Glauber dynamics of the Ising model with mixed couplings in a field on the stack of kagome layers

Every site of the stack of kagome layers (each site has 4 in-plane bonds and 2 interlayer bonds) has a spin + or −. A configuration's weight has a factor 4/3 per in-plane bond with equal spins, 1/2 per interlayer bond with equal spins and 3 per +. At rate 1 each site is redrawn given the rest. Bound the generator's least nonzero decay rate Δ, for all large periodic systems whose sides are multiples of 6 cells.

All bounds and ranges are rounded outwards (lower limits down, upper ones up). The percentage width comes from the printed bounds.

Dobrushin's bound. A one-site difference between two coupled copies heals at rate 1. It spreads to a neighbour no faster than its influence, the total variation by which it changes that neighbour's law. So Δ ≥ 1 − Σ influence. Throughout, outside neighbours are treated as independent, even if shared or adjacent, which only adds cases. A site's law, as one neighbour (the partner) changes, with one row for each value of its odds:
other neighbours | odds +:− without the partner | P(+) if the partner is +, − | influence (decimals rounded up)
in-plane bond (largest only):
in-plane +++, interlayer ++ | 16:9 | 64/91, 4/7 | 12/91
in-plane ++−, interlayer ++ | 1:1 | 4/7, 3/7 | 1/7
in-plane ++−, interlayer +− | 4:1 | 16/19, 3/4 | 7/76
in-plane +−−, interlayer ++ | 9:16 | 3/7, 27/91 | 12/91
in-plane +−−, interlayer +− | 9:4 | 3/4, 27/43 | 21/172
in-plane −−−, interlayer ++ | 81:256 | 27/91, 243/1267 | 0.1050
in-plane −−−, interlayer +− | 81:64 | 27/43, 243/499 | 0.1410
in-plane −−−, interlayer −− | 81:16 | 27/31, 243/307 | 756/9517
interlayer bond (largest only):
in-plane ++++, interlayer + | 128:27 | 64/91, 256/283 | 0.2013
in-plane +++−, interlayer + | 8:3 | 4/7, 16/19 | 36/133
in-plane ++−−, interlayer + | 3:2 | 3/7, 3/4 | 9/28
in-plane ++−−, interlayer − | 6:1 | 3/4, 12/13 | 9/52
in-plane +−−−, interlayer + | 27:32 | 27/91, 27/43 | 1296/3913
in-plane +−−−, interlayer − | 27:8 | 27/43, 27/31 | 324/1333
in-plane −−−−, interlayer + | 243:512 | 243/1267, 243/499 | 0.2952
in-plane −−−−, interlayer − | 243:128 | 243/499, 243/307 | 0.3046
With the largest influences rounded up, 1 − (4·1/7 + 2·0.3313) is about −0.23, so it fails.

Pairs. Minus the generator is a sum H of projectors hₓ = 1 − (conditional average over site x), which commute unless adjacent, so H² ≥ H + Σ{h,h′} over bonds. Also {h,h′} ≥ −c(h + h′), with c the two sites' maximal correlation given the rest. The largest distinct values:
bond | their odds without each other | joint weights | c²
in-plane | 1:1, 1:1 | [[4,3], [3,4]] | 7²/(7·7·7·7) = 1/49
interlayer | 27:32, 27:32 | [[729,1728], [1728,1024]] | 2239488²/(2457·2752·2457·2752) = 0.1097
So the largest c on each bond equals the largest influence, and this gains nothing on Dobrushin.

Clusters. A semidefinite program shares the products in H² among the bonds and the connected sets of k sites, so that each set's Σb{h,h′} + Σah is ≥ 0 for every boundary. Then Δ ≥ 1 − Σa, summed over the sets that contain a site.
k | shapes | boundary cases | Δ ≥ (each a constant) | Δ ≥ (each a depends on the neighbours) | unknowns in the latter | seconds
2 | 2 | 133 | fails (≈ −0.23) | fails (≈ −0.020) | 44 | 0.04
3 | 4 | 2235 | fails (≈ −0.17) | 0.0128 | 241 | 5
Without the positive products of non-neighbours, k = 3 gives none.

Upper bound. Δ ≤ ⟨H²⟩/⟨H⟩ for any test function. Take Σεₓuₓ, with u = 1, −1 on +, − and ε changing sign across interlayer bonds only. With dₓ = hₓuₓ, the ratio is 1 + 2Σ_bonds Re(ε*ε′)⟨dd′⟩/Σ_sites |ε|²⟨d²⟩. Each average lies between its extremes over all boundary conditions of a surrounding patch:
patch | ⟨d²⟩ | ⟨dd′⟩ in-plane | ⟨dd′⟩ interlayer | Δ ≤
12 sites (0.03 s) | 0.302 to 0.904 | −0.118 to −0.013 | 0.056 to 0.227 | 0.819
14 sites (0.04 s) | 0.339 to 0.888 | −0.117 to −0.016 | 0.062 to 0.226 | 0.789
20 sites (1 s) | 0.366 to 0.872 | −0.113 to −0.024 | 0.086 to 0.222 | 0.693
Per cell, the last is 1 + (−12·0.024 − 6·0.086)/(3·0.872). So 0.0128 ≤ Δ ≤ 0.693, a width of 98% of the upper bound.